Order of two Bloch levels at Γ in a rectangular lattice with plane group pg

A particle in the infinite continuum has H = −∇² + V, with

V = 0.6 C₁ − 0.3 C₂ − 0.2 C₃
C₁ = cos x
C₂ = sin x sin y
C₃ = sin 2x cos y

The coordinates are the phases bᵢ·r of the cell's reciprocal basis, so ∇² = ∂x² + 2∂y², with energies in units of ħ²b₁²/2m. Reciprocal vectors G = (h, j) have integer entries, and |G|² = h² + 2j².

At Bloch vector k = (0, 0), sector A is even under (x, y) → (−x, y + π). Sector B is odd under (−x, y + π). Bound their lowest levels, E_A and E_B, and Δ = E_B − E_A.

Bounds are rounded outwards (lower ones down, upper ones up). Percentages and bounds on Δ come from the printed numbers.

Term by term V ≥ −(0.6×1 + 0.3×1 + 0.2×1) = −1.1, and subdividing the cell proves V ≥ v = −0.75.

Sector A has symmetrized waves of kinetic energy 0, 1, 3, …, of which eight are needed.

function | kinetic energy t | mean square
f₁ = 1 | 0 | 1
f₂ = cos x | 1 | 1/2
f₃ = sin x sin y | 3 | 1/4
f₄ = sin x cos y | 3 | 1/4
f₅ = cos 2x | 4 | 1/2
f₆ = sin 2x sin y | 6 | 1/4
f₇ = sin 2x cos y | 6 | 1/4
f₈ = sin 3x cos y | 11 | 1/4

C₁f₁ = f₂
C₂f₁ = f₃
C₃f₁ = f₇
Vf₁ = 0.6 f₂ − 0.3 f₃ − 0.2 f₇
C₁f₂ = (1/2) f₁ + (1/2) f₅
C₂f₂ = (1/2) f₆
C₃f₂ = (1/2) f₄ + (1/2) f₈
Vf₂ = 0.3 f₁ − 0.1 f₄ + 0.3 f₅ − 0.15 f₆ − 0.1 f₈

So f₁ has energy θ = 0, and squared couplings (after normalization) w₂ = 0.6²/2 = 0.18, w₃ = 0.3²/4 = 0.0225 and w₇ = 0.2²/4 = 0.01. Orthogonal to f₁ and f₂, H ≥ t + v ≥ 3 − 0.75 = 2.25. So E = −0.17 is a lower bound if the Schur complement of H − E on f₁ and f₂ is nonnegative. Each other function lowers that by at most the product of its couplings over t + v − E, which leaves [[a, b], [b, c]], with
a = 0.17 − 0.0225/2.42 − 0.01/5.42 ≥ 0.1588
c = 0.585 − 0.0025/2.42 − 0.045/3.42 − 0.005625/5.42 − 0.0025/10.42 ≥ 0.5695
b = 0.3
As a > 0 and ac ≥ b², E_A ≥ −0.17. From above, f₁ + u f₂ has energy (0.6 u + 0.5 u²)/(1 + 0.5 u²), and u = −0.52 gives E_A ≤ −0.155.

Sector B starts at t = 1, 2, 2, …, of which eleven are needed.

function | t | mean square
g₁ = sin x | 1 | 1/2
g₂ = cos y | 2 | 1/2
g₃ = sin y | 2 | 1/2
g₄ = cos x cos y | 3 | 1/4
g₅ = cos x sin y | 3 | 1/4
g₆ = sin 2x | 4 | 1/2
g₇ = cos 2x sin y | 6 | 1/4
g₈ = sin 3x | 9 | 1/2
g₉ = cos 3x cos y | 11 | 1/4
g₁₀ = cos 3x sin y | 11 | 1/4
g₁₁ = cos 4x cos y | 18 | 1/4

C₁g₁ = (1/2) g₆
C₂g₁ = (1/2) g₃ − (1/2) g₇
C₃g₁ = (1/2) g₄ − (1/2) g₉
Vg₁ = −0.15 g₃ − 0.1 g₄ + 0.3 g₆ + 0.15 g₇ + 0.1 g₉
C₁g₆ = (1/2) g₁ + (1/2) g₈
C₂g₆ = (1/2) g₅ − (1/2) g₁₀
C₃g₆ = (1/2) g₂ − (1/2) g₁₁
Vg₆ = 0.3 g₁ − 0.1 g₂ − 0.15 g₅ + 0.3 g₈ + 0.15 g₁₀ + 0.1 g₁₁

Here θ = 1, and w₃ = 0.15² = 0.0225, w₄ = 0.1²/2 = 0.005, w₆ = 0.3² = 0.09, w₇ = 0.15²/2 = 0.01125 and w₉ = 0.1²/2 = 0.005. Keeping g₁ and g₆, with E = 0.899 below 2 − 0.75:
a = 0.101 − 0.0225/0.351 − 0.005/1.351 − 0.01125/4.351 − 0.005/9.351 ≥ 0.03
c = 3.101 − 0.01/0.351 − 0.01125/1.351 − 0.09/7.351 − 0.01125/9.351 − 0.005/16.351 ≥ 3.0504
b = 0.3
As a > 0 and ac ≥ b², E_B ≥ 0.899. From above, g₁ + u g₆ has energy (1 + 0.6 u + 4 u²)/(1 + u²), and u = −0.099 gives E_B ≤ 0.971.

So far 1.054 ≤ Δ ≤ 1.141, which already puts A lower. Now let P project on a sector's n functions of least kinetic energy, listed above or not. Ritz's upper bound ignores the rest. Schur's lower bound keeps the couplings to them, but lowers V to −0.75 among them. Aronszajn's lowers W = V + 0.75 ≥ 0 to WP(PWP)⁻¹PW, and also bounds the second level, which Temple's inequality needs.

sector | n | Ritz (upper) | Schur | Aronszajn | Temple | (upper − best lower)/splitting | time
A | 1 | 0.00 | −0.33 | −0.25 | −0.30 | 23% | 3 ms
A | 4 | −0.1622 | −0.1674 | −0.1671 | −0.1795 | 0.44% | 2 ms
A | 9 | −0.166463 | −0.166556 | −0.166554 | −0.167205 | 0.0082% | 2 ms
A | 21 | −0.16654966 | −0.16654971 | −0.16654971 | −0.16655051 | 4.5×10⁻⁶% | 3 ms
B | 1 | 1.000 | 0.892 | 0.903 | 0.464 | 8.8% | 2 ms
B | 3 | 0.978 | 0.928 | 0.934 | 0.832 | 4.0% | 2 ms
B | 8 | 0.94180 | 0.94107 | 0.94108 | 0.93462 | 0.065% | 2 ms
B | 18 | 0.9411334 | 0.9411281 | 0.9411282 | 0.9410383 | 0.00047% | 2 ms

Hence 1.10767786 ≤ Δ ≤ 1.10768311, and A is lower. Among all the levels at this k (uncertified), E_A is band 1 and E_B is band 2.

First-order perturbation theory gives Δ = 1. Second order gives 0 − 0.18/1 − 0.0225/3 − 0.01/6 ≈ −0.18917 for A, which is provably too low, by about 2.0% of |Δ|. For B it gives 1 − 0.0225/1 − 0.005/2 − 0.09/3 − 0.01125/5 − 0.005/10 ≈ 0.94225, which is provably too high, by about 0.10% of |Δ|.

Against E_A ≈ −0.16654970 (from a more precise calculation), at n = 9 the Ritz value, −0.16646367, is 0.00008603 too high and the Schur bound, −0.16655581, is 0.00000611 too low. The omitted part of the state has mean kinetic energy 11 and mean potential −0.03 (uncertified), where the bound assumes −0.75. Giving every omitted function the least of their kinetic energies, 9, makes the Schur bound −0.16657736, which multiplies its error by 4.5. Using the floor −1.1 instead makes the Schur bound −0.16655905, which multiplies its error by 1.5.